Casimir inequalities for the spin-(½, ½, 2, ½, ½) Heisenberg chain of corner-sharing hexagons

Each cell n ∈ ℤ has spins aₙ, bₙ, cₙ, dₙ and fₙ of lengths ½, ½, 2, ½ and ½ (ħ = 1), and

H = Σₙ [aₙ·bₙ + aₙ·cₙ + dₙ·aₙ₊₁ + fₙ·aₙ₊₁ + 2 (bₙ·dₙ + cₙ·fₙ)].

Bound the ground-state energy per cell, e, in exact rationals by adding angular momenta.

Bounds and percentage ranges are rounded outwards (lower ends down, upper ends up). The gap and percentages come from the printed bounds.

Averaged over n, let x = ⟨aₙ·bₙ⟩, y = ⟨aₙ·cₙ⟩, z = ⟨dₙ·aₙ₊₁⟩, u = ⟨fₙ·aₙ₊₁⟩, v = ⟨bₙ·dₙ⟩ and w = ⟨cₙ·fₙ⟩, so that e = x + y + z + u + 2v + 2w. A block here is two groups of spins, with one coupling inside each and one between them. The pairs in a group of total length A add up to [A(A + 1) − Σs(s + 1)]/2, and groups of lengths A ≥ B have a scalar product in [−B(A + 1), AB]. A block's lowest level is a linear inequality on the means, and a linear program combines these.

Single bonds give x ≥ −3/4, y ≥ −3/2, z ≥ −3/4, u ≥ −3/4, v ≥ −3/4 and w ≥ −3/2, so e ≥ −3/4 − 3/2 − 3/4 − 3/4 − 3/2 − 3 = −33/4 = −8.25.

Blocks of three spins:
- b₁·(a₁ + d₁) ≥ −½×(1 + 1), so x + v ≥ −1 (the last optimum had −3/2).
- d₁·(b₁ + a₂) ≥ −½×(1 + 1), so z + v ≥ −1 (was −3/2).
- f₁·(c₁ + a₂) ≥ −½×(5/2 + 1), so u + w ≥ −7/4 (was −9/4).
Then e = (x + v) + y + (z + v) + (u + w) + w ≥ −1 − 3/2 − 1 − 7/4 − 3/2 = −27/4 = −6.75. An optimal point is x = −1/4, y = −3/2, z = −1/4, u = −1/4, v = −3/4, w = −3/2. Such blocks of four, five or six gain nothing in x, y, z, u, v and w alone.

All two-group blocks of up to six among seven consecutive spins (ordered a₁, b₁, c₁, d₁, f₁, a₂, …), with 30 unknowns, stay at −27/4.

From above, take products of blocks in which two groups at full length are coupled to their least total spin. The projection theorem gives the moments, and a bond between blocks has their product. Periods of 1 and 2 cells were searched.
- Single spins, repeated every two cells: point a₁, d₁, f₁, b₂, c₂ up and b₁, c₁, a₂, d₂, f₂ down. Then x = −1/4, y = −1, z = −1/4, u = −1/4, v = −1/4 and w = −1, so e ≤ −17/4 = −4.25.
- Pairs, repeated every two cells: couple b₁ with d₁ to a singlet, so that ⟨b₁·d₁⟩ = −3/4; likewise b₂ with d₂; couple c₁ with f₁ to total spin 3/2, pointing down, so that ⟨c₁·f₁⟩ = −3/2, ⟨cᶻ₁⟩ = −9/5 and ⟨fᶻ₁⟩ = 3/10; likewise c₂ with f₂, pointing up; point a₁ up and a₂ down. Then x = 0, y = −9/10, z = 0, u = −3/20, v = −3/4 and w = −3/2, so e ≤ −111/20 = −5.55.
- Up to five spins, repeated every two cells: couple c₁ with a₁ + f₁ (spin 1) to total spin 1, pointing up, so that, for example, ⟨a₁·c₁⟩ = −3/2, ⟨cᶻ₁⟩ = 3/2 and ⟨aᶻ₁⟩ = −1/4; likewise c₂ with a₂ + f₂, pointing down; couple b₁ with d₁ to a singlet, so that ⟨b₁·d₁⟩ = −3/4; likewise b₂ with d₂. Then x = 0, y = −3/2, z = 0, u = −1/16, v = −3/4 and w = −3/2, so e ≤ −97/16 = −6.0625.

Numerically, locally translation-invariant density matrices on 9 spins certify e ≥ −6.320 (2 s for the best cluster tried), and a matrix-product state of bond dimension 32 certifies e ≤ −6.271 (4 s). The gap between the rational bounds −27/4 and −97/16 is 0.688, about 11% of |e| ≈ 6.271. By the numerical bounds, the rational lower bound's own error is 62 to 70% of that gap.

The matrix-product state has x = −0.152, y = −1.425, z = −0.151, u = −0.170, v = −0.699 and w = −1.488 (uncertified). Its excess over −27/4 is the sum of each inequality's slack times its multiplier:

inequality | slack | multiplier | product
x + v ≥ −1 | 0.149 | 1 | 0.149
y ≥ −3/2 | 0.075 | 1 | 0.075
z + v ≥ −1 | 0.150 | 1 | 0.150
u + w ≥ −7/4 | 0.092 | 1 | 0.092
w ≥ −3/2 | 0.012 | 1 | 0.012

These products, from the rounded means, add up to 0.478.